The dipole moment μ_z of H₃CBeH from energy bounds alone

H₃CBeH has C–Be–H′ in that order along the threefold axis z, and one H in the yz plane. It has C–H = 1.11 Å, C–Be = 1.68 Å, Be–H′ = 1.33 Å and ∠HCBe = 112°. Ĥ is the Coulomb Hamiltonian of 8 electrons (6 more are frozen) in 7 orbitals: 1e⁴ 4a₁² 5a₁² of Hartree–Fock (RHF) in cc-pVDZ, and the span of their 3 most occupied MP2 natural virtuals. Its rounded integrals define a finite-basis problem, not the continuum one. Energies are in mEh, with totals counted from E(RHF) = −54.822 Eh. The Fock levels are 1e −525 (54% on C), 4a₁ −470, 5a₁ −427 (48% on C), 2e 581 (56% on H) and 6a₁ 593 (55% on Be). Percentages are uncertified weights of orbitals on sets of like atoms and, below, of vectors in excitations i → a of the RHF determinant (only the largest are listed).

ψ is the lowest of 260 ¹A′ states (in Cs), and A is the dipole moment μ_z, Σqz over all charges q, about the centre of nuclear charge (in D). Operators are projected on these states. Enclose ⟨A⟩ in ψ from the concavity of the lowest energy of Ĥ + λA, using a sharp floor under the second level and these trial states, found anew at each λ in fixed orbitals: Ritz vectors in the Hartree–Fock determinant's Krylov spaces. Bounds are rounded outwards. Widths are taken from the printed bounds; other table entries, intermediate steps and diagnostics use unrounded values.

As exceptions, the worked example's bounds on ⟨A⟩, its δ, each λ* and ratios quoted in the text come from the printed numbers. The Ritz bound U is rounded up, and Temple's L down.

Shell by shell, RHF gives 2.479 (frozen electrons) + 4×3.761 (1e) − 2×7.269 (4a₁) − 2×1.741 (5a₁) ≈ −0.50. A's spectrum lies between A₋ = −13.3 and A₊ = 31.4. With ψ as a trial state, the lowest ¹A′ level of Ĥ + λ(A + 0.5) obeys E₀(λ) ≤ E₀(0) + λ(⟨A⟩ + 0.5). So ⟨A⟩ is enclosed by a Ritz bound U ≥ E₀(0) and Temple's L = E − σ²/(β − E) ≤ E₀(±λ), where E and σ are a trial state's mean energy and spread. β is the second level (at λ = 0, 77% 5a₁ → 2e) rounded down, and is proved by an untimed Cholesky factorization after lifting the lowest state. λ is in mEh per D.

Krylov 4 (4 functions) has U = −38.261. At λ = 2, L = −38.4772 − 10.258²/(612 + 38.4772) ≈ −38.639, so ⟨A⟩ ≥ −0.5 + (−38.639 + 38.261)/2 ≈ −0.69. At λ = −2, L = −38.2051 − 8.9520²/(605 + 38.2051) ≈ −38.330, so ⟨A⟩ ≤ −0.5 + (−38.261 + 38.330)/2 ≈ −0.46.
λ | E | σ | β | L | ⟨A⟩
−10 | −39.602 | 13.8 | 585 | −39.908 | ≤ −0.33
−5 | −38.421 | 9.75 | 599 | −38.570 | ≤ −0.43
−2 | −38.205 | 8.95 | 605 | −38.330 | ≤ −0.46
−1 | −38.213 | 9.04 | 607 | −38.341 | ≤ −0.42
−0.5 | −38.232 | 9.15 | 608 | −38.363 | ≤ −0.29
0 | −38.261 | 9.30 | 609 | −38.396 | –
0.5 | −38.300 | 9.49 | 610 | −38.440 | ≥ −0.86
1 | −38.349 | 9.72 | 610 | −38.495 | ≥ −0.74
2 | −38.477 | 10.3 | 612 | −38.639 | ≥ −0.69
5 | −39.102 | 12.4 | 617 | −39.337 | ≥ −0.72
10 | −40.953 | 16.6 | 623 | −41.369 | ≥ −0.82

Summed over excited states, the uncertified curvature −E₀″(0) is χ = 2×3.56²/719 (68% 5a₁ → 6a₁) + 2×1.11²/799 (83% 4a₁ → 6a₁) + 2×1.22²/945 (71% 1e → 2e) + … ≈ 0.0420. If the uncertainty δ = U − L(0) = 0.135 and χ stayed constant, ±λ would give a width of 2δ/λ + χλ, which is least, 0.21, at λ* = √(0.270/0.0420) ≈ 2.5. Of the actual 0.23, rounding aside, about 47% comes from the errors of L, 38% from curvature and the rest from the error of U. Upper bounds E cannot replace L: doing so at λ = ±0.1 would claim [−0.5700, −0.5660], and miss the true −0.5725.

For each trial space, trying round λ in a range set by λ*, the excitation gap and A's spread, and with the width in units of 0.0754, the distance from RHF's −0.4971 to the uncertified true −0.5725:
trial | dimension | ms each | δ | λ* | best λ tried | lower | upper | width
RHF | 1 | <0.1 | 100 | 69 | 50, −20 | −5 | 7 | 160
Krylov 2 | 2 | 0.2 | 5.4 | 16 | 20, −10 | −1.4 | 0.3 | 23
Krylov 4 | 4 | 0.3 | 0.14 | 2.5 | ±2 | −0.69 | −0.46 | 3.1
Krylov 6 | 6 | 0.5 | 0.0077 | 0.61 | ±0.5 | −0.601 | −0.548 | 0.70
Krylov 8 | 8 | 0.6 | 0.00026 | 0.11 | ±0.1 | −0.5773 | −0.5678 | 0.13

From Krylov 4 to Krylov 8, δ shrinks 540-fold and the width 24-fold. The RHF value, −0.49706, is first excluded by Krylov 6, and Krylov 8 proves that correlation in this space lowers ⟨A⟩ by 0.0707 to 0.0803 D. ⟨A⟩ is negative, as Krylov 4 is the first to prove. Of the uncertified shift, −0.0754, changes of occupation (chiefly 1e −0.030, 4a₁ −0.004, 5a₁ −0.013, 2e +0.034 and 6a₁ +0.013) supply 0.0406. The other −0.1160 is off-diagonal, A_pq times the density matrix, with its largest terms from 4a₁–5a₁ (2×5.21×(−0.00633) ≈ −0.066) and 1e–2e (4×1.47×(−0.00853) ≈ −0.050).

Varying C–Be, with new orbitals, Krylov 8 gives:
C–Be | RHF value | β − U | δ | λ | lower | upper
1.50 Å | −0.928 | 645 | 0.00021 | ±0.1 | −1.0123 | −1.0045
1.68 Å | −0.497 | 647 | 0.00026 | ±0.1 | −0.5773 | −0.5678
2.00 Å | 0.133 | 590 | 0.00021 | ±0.1 | 0.063 | 0.075
2.30 Å | 0.585 | 474 | 0.0010 | ±0.2 | 0.498 | 0.529
2.70 Å | 1.02 | 366 | 0.0044 | ±0.2 | 0.819 | 0.894

So ⟨A⟩ rises at each step from 1.50 Å to 2.70 Å, and it has opposite signs at 1.68 Å and 2.00 Å.